A local average in the hard-core lattice gas on a three-dimensional net with coordination 5

The infinite net has sites A, B, C and D in each cell (x,y,z). The bonds are A–B, A–B(1,−1,0), A–C, A–C(0,0,−1), A–D(0,−1,−1), B–C(−1,0,0), B–D, B–D(0,0,−1), C–D, C–D(1,−1,0) and their translates, where a bare letter means cell 0. Each site holds n = 0 or 1 particles. The Boltzmann weight has a factor (1 − nᵢnⱼ) for each bond and (1/3)^nᵢ for each site. Bound ⟨nᵢ⟩ on site B, averaged over the lattice's symmetries, in any periodic Gibbs state.

Bounds are rounded outwards (lower ones down, upper ones up), and the gaps between them come from the printed numbers.

Averaging over lattice symmetries keeps a state Gibbs. In a Gibbs state any finite set of free sites has Boltzmann probabilities given its boundary (the Dobrushin–Lanford–Ruelle equations), but the boundary's distribution is unknown. So any quantity's average lies between its least and greatest conditional mean, and terms that average to zero by symmetry may be added to it first. The tables give these conditional means, with one boundary state for each distinct row of means, and in each ⟨X⟩ is the wanted average. Boundary states that break an exclusion, or leave the free sites no allowed state, cannot occur and are left out.

Let site 0 = A be free, with the boundary 1 = B, 2 = B(1,−1,0), 3 = C, 4 = C(0,0,−1), 5 = D(0,−1,−1). Take X = n₀ and Y = (n₁ + n₂ + n₃ + n₄ + n₅)/5. By symmetry ⟨X⟩ = ⟨Y⟩.
boundary | odds 0:1 | X | Y | X − (5/9)(X − Y) | X − (1/5)(X − Y)
00000 | 3:1 | 1/4 | 0 | 1/9 | 1/5
00001 | 1:0 | 0 | 1/5 | 1/9 | 0.040
00011 | 1:0 | 0 | 2/5 | 0.222 | 0.080
00111 | 1:0 | 0 | 3/5 | 0.333 | 0.120
01111 | 1:0 | 0 | 4/5 | 0.444 | 0.160
11111 | 1:0 | 0 | 1 | 0.556 | 1/5
X − (5/9)(X − Y) is least at 00000 and 00001, so ⟨X⟩ ≥ 1/9. X − (1/5)(X − Y) is greatest at 00000 and 11111, so ⟨X⟩ ≤ 1/5.

Let sites 0 = A and 1 = B be free, with the boundary 2 = B(1,−1,0), 3 = C, 4 = C(0,0,−1), 5 = D(0,−1,−1), 6 = A(−1,1,0), 7 = C(−1,0,0), 8 = D, 9 = D(0,0,−1). Take X = (n₀ + n₁)/2, Y = (n₂ + n₃ + n₄ + n₅ + n₆ + n₇ + n₈ + n₉)/8, V = (n₀n₇ + n₁n₅)/2 and W = (n₂n₅ + n₆n₇)/2. By symmetry ⟨X⟩ = ⟨Y⟩ and ⟨V⟩ = ⟨W⟩.
boundary | odds 00:01:10 | X | Y | V | W | X − (4/9)(X − Y) − (1/9)(V − W) | X − (2/13)(X − Y) + (1/24)(V − W)
00000000 | 3:1:1 | 1/5 | 0 | 0 | 0 | 1/9 | 11/65
00000001 | 3:0:1 | 1/8 | 1/8 | 0 | 0 | 0.125 | 0.125
00000011 | 3:0:1 | 1/8 | 1/4 | 0 | 0 | 0.181 | 0.144
00000100 | 3:0:1 | 1/8 | 1/8 | 1/8 | 0 | 1/9 | 0.130
00000101 | 3:0:1 | 1/8 | 1/4 | 1/8 | 0 | 0.167 | 0.149
00000111 | 3:0:1 | 1/8 | 3/8 | 1/8 | 0 | 0.222 | 0.169
00001011 | 3:0:1 | 1/8 | 3/8 | 0 | 0 | 0.236 | 0.163
00001100 | 3:0:1 | 1/8 | 1/4 | 1/8 | 1/2 | 0.222 | 0.129
00001101 | 3:0:1 | 1/8 | 3/8 | 1/8 | 1/2 | 0.278 | 0.148
00001111 | 3:0:1 | 1/8 | 1/2 | 1/8 | 1/2 | 0.333 | 0.167
00010001 | 1:0:0 | 0 | 1/4 | 0 | 0 | 1/9 | 0.038
00010011 | 1:0:0 | 0 | 3/8 | 0 | 0 | 0.167 | 0.058
00010111 | 1:0:0 | 0 | 1/2 | 0 | 0 | 0.222 | 0.077
00011100 | 1:0:0 | 0 | 3/8 | 0 | 1/2 | 0.222 | 0.037
00011101 | 1:0:0 | 0 | 1/2 | 0 | 1/2 | 0.278 | 0.056
00011111 | 1:0:0 | 0 | 5/8 | 0 | 1/2 | 0.333 | 0.075
10011100 | 1:0:0 | 0 | 1/2 | 0 | 1 | 0.333 | 0.035
10011101 | 1:0:0 | 0 | 5/8 | 0 | 1 | 0.389 | 0.054
10011111 | 1:0:0 | 0 | 3/4 | 0 | 1 | 0.444 | 0.074
X − (4/9)(X − Y) − (1/9)(V − W) is least at 00000000, 00000100 and 00010001, so ⟨X⟩ ≥ 1/9. X − (2/13)(X − Y) + (1/24)(V − W) is greatest at 00000000, so ⟨X⟩ ≤ 11/65.

Using every such identity gives a linear program for the boundary states' probabilities. Each row below adds one set of free sites, which replaces any that it contains. Gaps are relative to |⟨nᵢ⟩|, which is 0.133 at the last row's midpoint.
region added | unknowns | ⟨nᵢ⟩ ≥ | ⟨nᵢ⟩ ≤ | gap | time
each single site | 24 | 0.111 | 0.200 | 67% | 0.01 s
D(0,−1,−1), A | 88 | 0.111 | 0.174 | 47% | 0.01 s
A, B | 166 | 0.111 | 0.149 | 29% | 0.03 s
C(0,0,−1), A | 262 | 0.111 | 0.142 | 23% | 0.07 s
C(0,0,−1), A, B | 664 | 0.120 | 0.142 | 17% | 0.3 s
A, B, C | 1,240 | 0.121 | 0.142 | 16% | 2 s
D(1,−1,−1), A(1,−1,0), B(1,−1,0), A | 2,040 | 0.124 | 0.142 | 14% | 6 s

In row 5, the range is [0.000, 0.251] from one region and its own symmetries alone, [0.113, 0.159] with identities between single sites and [0.119, 0.143] with those between pairs. With the weight (1/3)^(nᵢ) changed to w^(nᵢ), row 5 gives [0.073, 0.077] at w = 1/8, [0.095, 0.105] at w = 1/5, [0.139, 0.179] at w = 1/2 and [0.151, 0.209] at w = 2/3.